Cluster expansion of a lattice gas on the stuffed kagome lattice: how to share the energy among clusters

The infinite stuffed kagome lattice consists of the integer points (x, y), of type A where x and y are both even and B elsewhere, with metric R² = x² + xy + y². Each site has an occupation n = 0 or 1, and H = Σ V nᵢnⱼ + Σ W nᵢnⱼnₖ − Σ μ nᵢ, counting each pair once, with couplings labelled by symmetry class. W₁ acts on every image of the equilateral triangle (0,0), (1,0), (0,1) (3/2 per site). W₂ acts on every image of the equilateral triangle (1,0), (0,1), (1,1) (1/2 per site).

class | R² | example | pairs per site
1 | 1 | (0,0) to (1,0), A–B | 3/2
1′ | 1 | (1,0) to (0,1), B–B | 3/2
2′ | 3 | (−1,0) to (0,1), B–B | 3/2

Bound the ground-state energy per site, E₀, for (V₁, V₁′, V₂′, W₁, W₂, μ) = (3, 1, 2, −1, −1, 5), (3, 2, 1, −1, 1, 8) and (5, 5, 1, 1, 1, 19).

With spatial averages θ = ⟨n⟩, P = ⟨nᵢnⱼ⟩ and T = ⟨nᵢnⱼnₖ⟩, the energy per site is E = (3/2)V₁P₁ + (3/2)V₁′P₁′ + (3/2)V₂′P₂′ + (3/2)W₁T₁ + (1/2)W₂T₂ − (1/4)μθ_A − (3/4)μθ_B. If a cluster's energy ε averages to E over its symmetry images, then E₀ ≥ min ε. Equal shares divide each coefficient by the number of such terms in the cluster. Optimized shares, from a linear program, move weight between terms that are congruent under the lattice's symmetries. Consistent marginals also allow differences of congruent products that are not in H, which average to zero too. Every bound is checked exactly on all states. The clusters need not be nested, and a site's letter also stands for its value.

sites | cluster | terms in θ_A, θ_B, P₁, P₁′, P₂′, T₁, T₂ | states up to symmetry
7 | a (1,0), b (2,0), c (0,1), d (1,1), e (2,1), f (0,2), g (1,2) | 2, 5, 6, 6, 2, 4, 2 | 48
9 | a (0,0), b (1,0), c (2,0), d (0,1), e (1,1), f (2,1), g (0,2), k (1,2), l (2,2) | 4, 5, 10, 6, 2, 6, 2 | 168
13 | a (1,−2), b (−1,−1), c (0,−1), d (1,−1), e (2,−1), f (−1,0), g (0,0), k (1,0), l (−2,1), m (−1,1), o (0,1), p (1,1), r (−1,2) | 1, 12, 6, 18, 12, 6, 6 | 828

For (3, 1, 2, −1, −1, 5), take particles only at (1,1), with periods (2,0), (0,2) (4-site cell). Its moments (θ_A, θ_B, P₁, P₁′, P₂′, T₁, T₂) are (0, 1/3, 0, 0, 0, 0, 0), so E₀ ≤ −5/4. The table gives a lowest state of each cluster under equal shares, and its lower bounds. Gaps, in brackets, are relative to the ordering energy (a uniformly random configuration’s energy minus this one’s), −1/2 + 5/4 = 3/4. Consistent marginals gain nothing over optimized shares on these clusters.

sites | lowest state | equal | optimized
7 | 0001101 | −7/4 (67%) | −13/8 (50%)
9 | 010110001 | −33/16 (108%) | −13/8 (50%)
13 | 0100101000001 | −35/16 (125%) | −5/4

So E₀ = −5/4. On 7 sites equal shares pick 0001101, which, averaged over the cluster's symmetries, gives ⟨d⟩ = 1 but ⟨a⟩ = 1/2, although these are congruent.

For (3, 2, 1, −1, 1, 8), take particles only where x ≡ 1 mod 2 (4-site cell). Its moments are (0, 2/3, 0, 1/3, 1/3, 0, 0), so E₀ ≤ −5/2. Gaps, in brackets, are relative to the ordering energy, −15/8 + 5/2 = 5/8. Consistent marginals gain nothing over optimized shares on these clusters.

sites | lowest state | equal | optimized
7 | 0110110 | −29/10 (64%) | −5/2
9 | 100111001 | −27/10 (32%) | −5/2
13 | 1100101010011 | −17/4 (280%) | −5/2

So E₀ = −5/2. On 7 sites equal shares pick 0110110, which gives ⟨bd⟩ = 0 but ⟨ab⟩ = 1/2.

For (5, 5, 1, 1, 1, 19), take particles only where x ≡ 0 mod 2 (4-site cell). Its moments are (1, 1/3, 1/3, 0, 0, 0, 0), so E₀ ≤ −7. Gaps, in brackets, are relative to the ordering energy, −41/8 + 7 = 15/8. Consistent marginals gain nothing over optimized shares on these clusters.

sites | lowest state | equal | optimized
7 | 0110110 | −159/20 (51%) | −7
9 | 101101101 | −149/20 (24%) | −7
13 | 1100101010011 | −89/8 (220%) | −7

So E₀ = −7.

The linear programs for the two largest clusters took 0.07 s on 9 sites and 0.3 s on 13 sites.